Bazley's bounds for two electrons on a sphere around a magnetic monopole, with truncated Coulomb repulsion

Two electrons on a sphere that is pierced evenly by three flux quanta have H = ½(π₁² + π₂²) + V, with V = 10/(1 + r) along the chord r, for unit radius. The π are kinetic momenta, every Landau level is kept, and there is no Zeeman term. E is the lowest level with total angular momentum 0, whose states are spatially antisymmetric.

Bounds are rounded outwards (lower ones down, upper ones up). Gaps come from the printed numbers.

Write the state as f(r) times the free state in the lowest Landau level. On f, H = 3/2 + K + V, and means ⟨…⟩ have the weight r⁷ on [0, 2]. Here Krᵏ = ¼k(k + 8) rᵏ − k(k + 6) rᵏ⁻², so Kr² = −16 + 5r² and Kr⁴ = −40r² + 12r⁴. ⟨Krᵏ⟩ = 0 and ⟨r⟩ = 16/9 give ⟨r²⟩ = 16/5, ⟨r³⟩ = 64/11, ⟨r⁴⟩ = 32/3, ⟨r⁵⟩ = 256/13, ⟨r⁶⟩ = 256/7, ⟨r⁷⟩ = 1024/15, ⟨r⁸⟩ = 128 and ⟨r⁹⟩ = 4096/17.

K has eigenfunctions f₀ = 1, f₁ = 1 − (5/16)r² and f₂ = 1 − (3/4)r² + (21/160)r⁴, at 0, 5 and 12, and ⟨f₁²⟩ = ⟨1 − (5/8)r² + (25/256)r⁴⟩ = 1 − 2 + 25/24 = 1/24 and ⟨f₂²⟩ = ⟨1 − (3/2)r² + (33/40)r⁴ − (63/320)r⁶ + (441/25600)r⁸⟩ = 1 − 24/5 + 44/5 − 36/5 + 441/200 = 1/200. If P projects on the first n, Schwarz's inequality gives Bazley's V ≥ P(PV⁻¹P)⁻¹P. K plus this smaller operator is an n × n matrix with all other levels untouched, so its levels are lower bounds. V⁻¹ = (1 + r)/10 needs
⟨f₀|1 + r|f₀⟩ = ⟨1 + r⟩ = 1 + 16/9 = 25/9
⟨f₀|1 + r|f₁⟩ = ⟨1 + r − (5/16)r² − (5/16)r³⟩ = 1 + 16/9 − 1 − 20/11 = −4/99
⟨f₁|1 + r|f₁⟩ = ⟨1 + r − (5/8)r² − (5/8)r³ + (25/256)r⁴ + (25/256)r⁵⟩ = 1093/10296
⟨f₀|1 + r|f₂⟩ = ⟨1 + r − (3/4)r² − (3/4)r³ + (21/160)r⁴ + (21/160)r⁵⟩ = −8/6435
⟨f₁|1 + r|f₂⟩ = ⟨1 + r − (17/16)r² − (17/16)r³ + (117/320)r⁴ + (117/320)r⁵ − (21/512)r⁶ − (21/512)r⁷⟩ = −2/495
⟨f₂|1 + r|f₂⟩ = ⟨1 + r − (3/2)r² − (3/2)r³ + (33/40)r⁴ + (33/40)r⁵ − (63/320)r⁶ − (63/320)r⁷ + (441/25600)r⁸ + (441/25600)r⁹⟩ = 53591/4375800.
Normalized, V⁻¹ ≈ [[0.2778, −0.01979, −0.001758], [−0.01979, 0.2548, −0.02799], [−0.001758, −0.02799, 0.2449]], which is inverted before rounding.
n = 1 gives the level 10/(25/9) ≈ 3.600 < 5, so E − 3/2 ≥ 3.600.
For n = 2, inverting and adding K gives [[3.620, 0.281], [0.281, 8.947]], with lowest eigenvalue 6.2835 − √(2.6635² + 0.281²) ≈ 3.605 < 12, so E − 3/2 ≥ 3.605.
For n = 3, inverting and adding K gives [[3.6209, 0.2878, 0.0589], [0.2878, 8.9978, 0.4589], [0.0589, 0.4589, 16.1355]], with lowest eigenvalue 3.605 < 21, so E − 3/2 ≥ 3.605.

Rayleigh–Ritz in the same functions gives upper bounds. Here are the bounds on E − 3/2, with gaps relative to V's shift of this level, about 3.61.
n | lower | upper | gap
1 | 3.600 | 3.621 | 0.58%
2 | 3.60523 | 3.60556 | 0.0091%
4 | 3.6054458 | 3.6054505 | 0.00013%
8 | 3.605449777 | 3.605449804 | 7.5×10⁻⁷%
16 | 3.60544980237 | 3.60544980245 | 2.2×10⁻⁹%
Altogether 5.10544980237 ≤ E ≤ 5.10544980245.